How densely can bosons fill a Landau level with some angular momenta forbidden?

Bosons with two flavours occupy one Landau level of the infinite plane, with magnetic length 1, and m is a pair's relative angular momentum. We bound the greatest filling ν, in particles per flux quantum, at which (a) no pair has m = 0 or 1; (b) no pair has m = 0, 2 or 5; (c) no pair has m = 0, 2, 3 or 5.

Ceilings on ν are rounded up, and ratios come from the printed numbers.

The guiding centres Rⱼ have a structure factor s = ⟨|Σⱼ exp(ik·Rⱼ)|²⟩/N ≥ 0, averaged over angles and without the mean density's peak. Write x = k² and [f] = ∫s f exp(−x/2) dx. A particle has on average aₘ = 2ν − 2(−1)ᵐ + [Lₘ] ≥ 0 partners of relative angular momentum m, with Laguerre's Lₘ(x). Swapping a pair's flavours gives (−1)ᵐ, so the SU(2) generators' structure factor, also nonnegative, has moments [Lₘ]′ = 3 + (1/2)aₘ for even m and −3 − (3/2)aₘ for odd m. A nonnegative function has a nonnegative moment, and adding amplitudes until only ν is left caps ν. Interval arithmetic proves each inequality for all x ≥ 0.

(a) a₀ = a₁ = 0. Laughlin's Π(zᵢ − zⱼ)², in one flavour, reaches ν = 1/2.
W = 0.86L₀ + 0.15L₁ − 0.02L₃ = 0.99 − 0.09x − 0.06x²/2 + 0.02x³/6 ≥ 0

x | 0.5 | 1 | 2 | 5.1 | 7.4 | 10 | 15
W | 0.938 | 0.873 | 0.717 | 0.193 | 0.032 | 0.423 | 4.140

So 0 ≤ [W] + 0.02a₃ = 1.46 − 1.98ν, and ν ≤ 0.7374.

(b) a₀ = a₂ = a₅ = 0. Laughlin's Π(zᵢ − zⱼ)⁴, in one flavour, reaches ν = 1/4.
W = 0.5255L₀ + 0.219L₁ + 0.216L₂ + 0.057L₃ − 0.008L₄ − 0.011L₅ = 0.9985 − 0.735x + 0.229x²/2 + 0.085x³/6 − 0.063x⁴/24 + 0.011x⁵/120 ≥ 0
Y = 0.277L₀ + 0.146L₁ + 0.086L₂ + 0.038L₃ + 0.016L₄ = 0.563 − 0.496x + 0.296x²/2 − 0.102x³/6 + 0.016x⁴/24 ≥ 0

x | 0.5 | 1 | 2 | 2.7 | 2.9 | 4 | 7 | 10
W | 0.661 | 0.390 | 0.061 | 0.001 | 0.009 | 0.219 | 1.561 | 2.182
Y | 0.350 | 0.199 | 0.038 | 0.004 | 0.002 | 0.030 | 0.113 | 0.070

So 0 ≤ [W] + [Y]′ = 1.522 − 1.997ν, and ν ≤ 0.7622.

(c) a₀ = a₂ = a₃ = a₅ = 0. Laughlin's Π(zᵢ − zⱼ)⁴, in one flavour, reaches ν = 1/4.
W = 0.478L₀ + 0.0885L₁ + 0.3345L₂ + 0.119L₃ − 0.003L₄ − 0.018L₅ = 0.999 − 1.0125x + 0.4935x²/2 + 0.073x³/6 − 0.093x⁴/24 + 0.018x⁵/120 ≥ 0
Y = 0.114L₀ + 0.059L₁ + 0.033L₂ + 0.014L₃ + 0.006L₄ = 0.226 − 0.191x + 0.111x²/2 − 0.038x³/6 + 0.006x⁴/24 ≥ 0

x | 0.5 | 1 | 2 | 3.1 | 4 | 7 | 10 | 14.8
W | 0.556 | 0.242 | 0.001 | 0.279 | 0.837 | 3.393 | 3.966 | 0.099
Y | 0.144 | 0.084 | 0.019 | 0.002 | 0.009 | 0.036 | 0.033 | 1.019

So 0 ≤ [W] + [Y]′ = 1.48 − 1.998ν, and ν ≤ 0.7408.

Optimized ceilings on ν follow, first from the pair constraints up to a given m, and last with one group of them left out.

Constraints | (a) | (b) | (c) | Time
m ≤ 1 | 1.0001 | – | – | 0.01 s
m ≤ 3 | 0.7288 | – | – | 0.03 s
m ≤ 5 | 0.6961 | 0.7527 | 0.7353 | 0.05 s
m ≤ 7 | 0.6948 | 0.7078 | 0.7059 | 0.06 s
m ≤ 11 | 0.6935 | 0.6873 | 0.6871 | 0.09 s
m ≤ 15 | 0.6923 | 0.6817 | 0.6813 | 0.2 s
m ≤ 19 | 0.6922 | 0.6810 | 0.6805 | 0.2 s
m ≤ 19 without aₘ ≥ 0 | 0.7566 | 0.6960 | 0.6950 | –
m ≤ 19 without the flavour channel | 0.6922 | 0.9757 | 0.7248 | –

So the greatest filling lies (a) between 1/2 and 0.6922, a ratio of 1.38; (b) between 1/4 and 0.6810, a ratio of 2.72; (c) between 1/4 and 0.6805, a ratio of 2.72. With pair constraints alone, the relaxations' optima begin with these uncertified amplitudes, where 0 means under 0.0005:

m | 0 | 1 | 2 | 3 | 4 | 5 | 6 | 7 | 8 | 9
(a) aₘ | 0 | 0 | 5.52 | 0 | 0 | 0 | 0 | 5.12 | 4.58 | 0
(b) aₘ | 0 | 2.22 | 0 | 0.17 | 5.09 | 0 | 1.40 | 0.48 | 4.46 | 0
(c) aₘ | 0 | 2.28 | 0 | 0 | 5.12 | 0 | 1.23 | 0.75 | 4.65 | 0